Pairing of 26 active electrons in shells of a cubic grain: quasi-spin bounds

Above three frozen levels, the model keeps five levels at ε = 0, 1, 3, 6, 7 (in model units), with room for Ω = 3, 1, 6, 3, 3 time-reversed pairs. All 26 electrons are paired (seniority 0). With p_j pairs in level j, and S₊ = Σ S_j₊ creating a pair in any state,
H = 2 p₂ + 6 p₃ + 12 p₄ + 14 p₅ − G S₊S₋, G = 1.
Bound the lowest energy E in this sector.

Bounds are rounded outwards (lower ones down, upper ones up), and the terms that go into them to the safe side. Gaps come from the printed numbers, unless stated otherwise.

The levels are quasi-spins 3/2, 1/2, 3, 3/2, 3/2, with S_j₊S_j₋ = p_j(Ω_j − p_j + 1). The Fermi sea p = (3, 1, 6, 3, 0) gives E ≤ 74 − 1·(3·1 + 1·1 + 6·1 + 3·1) = 61. The total quasi-spin is ≤ 8, so its Casimir gives S₊S₋ ≤ 13·4 = 52 and E ≥ 74 − 1·52 = 22. The state φ that attains 52 fills each level to 13/16, and has energy (13/16)·116 − 52 ≤ 42.25.

Schur complement. The state φ draws 13 of 16 places without replacement, so its energy variance is (13·3/15)·[1240/16 − (116/16)²] ≤ 64.838. Orthogonal to φ the quasi-spin is ≤ 7, so S₊S₋ ≤ 12·3 and H ≥ 74 − 1·36 = 38. The lower root of (42.25 − E)(38 − E) = 64.838 gives E ≥ 31.79.

Cauchy–Schwarz. Here the hole ordering S₊S₋ = S₋S₊ + 10 does better. With weights w = 0.124, 0.045, 0.328, 0.244, 0.259 of sum 1, S₋S₊ ≤ Σ S_j₋S_j₊/w_j, so H ≥ Σ f_j(p_j) − 10 with convex f_j:
f₁ = −(1/0.124)(p + 1)(3 − p), increments −8.06, 8.06, 24.19
f₂ = 2 p − (1/0.045)(p + 1)(1 − p), increments 24.22
f₃ = 6 p − (1/0.328)(p + 1)(6 − p), increments −6.20, −0.10, 6.00, 12.10, 18.20, 24.29
f₄ = 12 p − (1/0.244)(p + 1)(3 − p), increments 7.90, 16.10, 24.30
f₅ = 14 p − (1/0.259)(p + 1)(3 − p), increments 10.14, 17.86, 25.58
The 13 smallest increments end at 24.22 (next: 24.29) and give p = (3, 1, 5, 2, 2), so E ≥ 0 + 2 + 11.707 + 11.704 + 16.416 − 10 ≥ 31.82.

Two-level pieces. Write H as a sum of four pieces, each with one step of the spectrum and a share of G, so that E is at least the sum of their minima. With q pairs above level k, a piece is tridiagonal in q, for two quasi-spins that Perron–Frobenius makes maximal.
k | piece | quasi-spins | q | lowest ≥
1 | 2 q − 0.06 S₊S₋ | 3/2, 13/2 | 10 to 13 | 17.273
2 | 4 q − 0.18 S₊S₋ | 2, 6 | 9 to 12 | 28.035
3 | 6 q − 0.57 S₊S₋ | 5, 3 | 3 to 6 | −2.959
4 | 2 q − 0.19 S₊S₋ | 13/2, 3/2 | 0 to 3 | −5.685
Piece 1 has diagonal (17.42, 19.78, 22.38, 25.22) and off-diagonal −0.06·(√99, √96, √39). Shifted by −17.273, its pivots are 0.147, 0.0825, 0.918, 7.8 > 0.
Piece 2 has diagonal (28.8, 33.52, 38.96, 45.12) and off-diagonal −0.18·(√120, √132, √72). Shifted by −28.035, its pivots are 0.765, 0.403, 0.303, 9.4 > 0.
Piece 3 has diagonal (5.46, 6.9, 10.62, 16.62) and off-diagonal −0.57·(√120, √180, 12). Shifted by 2.959, its pivots are 8.42, 5.23, 2.39, 0.026 > 0.
Summing all four, E ≥ 36.66.

Barta. No off-diagonal element of H is positive, so E is at least the least local energy Hψ/ψ of any ψ > 0. With the amplitude Π x_j^p_j on each placement of the 13 pairs, Hψ/ψ = Σ 2ε_j p_j − G[13 + (Σ p_j/x_j)(Σ (Ω_j − p_j) x_j)]. For x = 1, 0.92, 0.758, 0.515, 0.434, the five lowest of the 30 fillings p and the highest are
(3, 1, 3, 3, 3): 98 − 1·(13 + 20.7825·2.274) ≥ 37.74
(1, 0, 6, 3, 3): 114 − 1·(13 + 21.654·2.92) ≥ 37.77
(3, 1, 6, 0, 3): 80 − 1·(13 + 18.915·1.545) ≥ 37.77
(0, 1, 6, 3, 3): 116 − 1·(13 + 21.741·3) ≥ 37.77
(3, 1, 6, 3, 0): 74 − 1·(13 + 17.828·1.302) ≥ 37.78
(2, 1, 6, 3, 1): 88 − 1·(13 + 19.132·1.868) ≥ 39.26
So E ≥ 37.74.

The projected BCS state (S₁₊ + 0.91 S₂₊ + 0.74 S₃₊ + 0.5 S₄₊ + 0.43 S₅₊)¹³|0⟩/13! has a squared norm of about 0.0229, the t¹³ coefficient of (1 + t)³ (1 + 0.8281 t) (1 + 0.5476 t)⁶ (1 + 0.25 t)³ (1 + 0.1849 t)³. It has ⟨p⟩ ≈ 2.76, 0.906, 5.17, 2.19, 1.97 and, from unrounded values, Σ 2ε_j⟨p_j⟩ ≤ 86.70961 and ⟨S₊S₋⟩ ≥ 48.38771, so E ≤ 86.70961 − 1·48.38771 ≤ 38.3219. Barta's least and greatest local energies Hψ/ψ for a converged ψ > 0 (30 components, 10 ms) give 38.3184 ≤ E ≤ 38.3185, with ⟨p⟩ ≈ 2.77, 0.907, 5.18, 2.19, 1.96. That upper bound is a gain of 22.6815 on the sea, of which this projected state misses 0.015%.

The column G = 1 gives the gap from each lower bound above to 38.3185, as a share of that gain. The other two use their own gains, and retuned, unrounded bounds.
method | G = 0.25 | G = 1 | G = 4 | time
Casimir | 696% | 72% | 14% | <1 ms
Schur | 640% | 29% | 0.31% | <1 ms
Cauchy–Schwarz | 57% | 29% | 18% | 60 ms
two-level pieces | 101% | 7.3% | 0.39% | 60 ms
Barta | 51% | 2.6% | 0.11% | 30 ms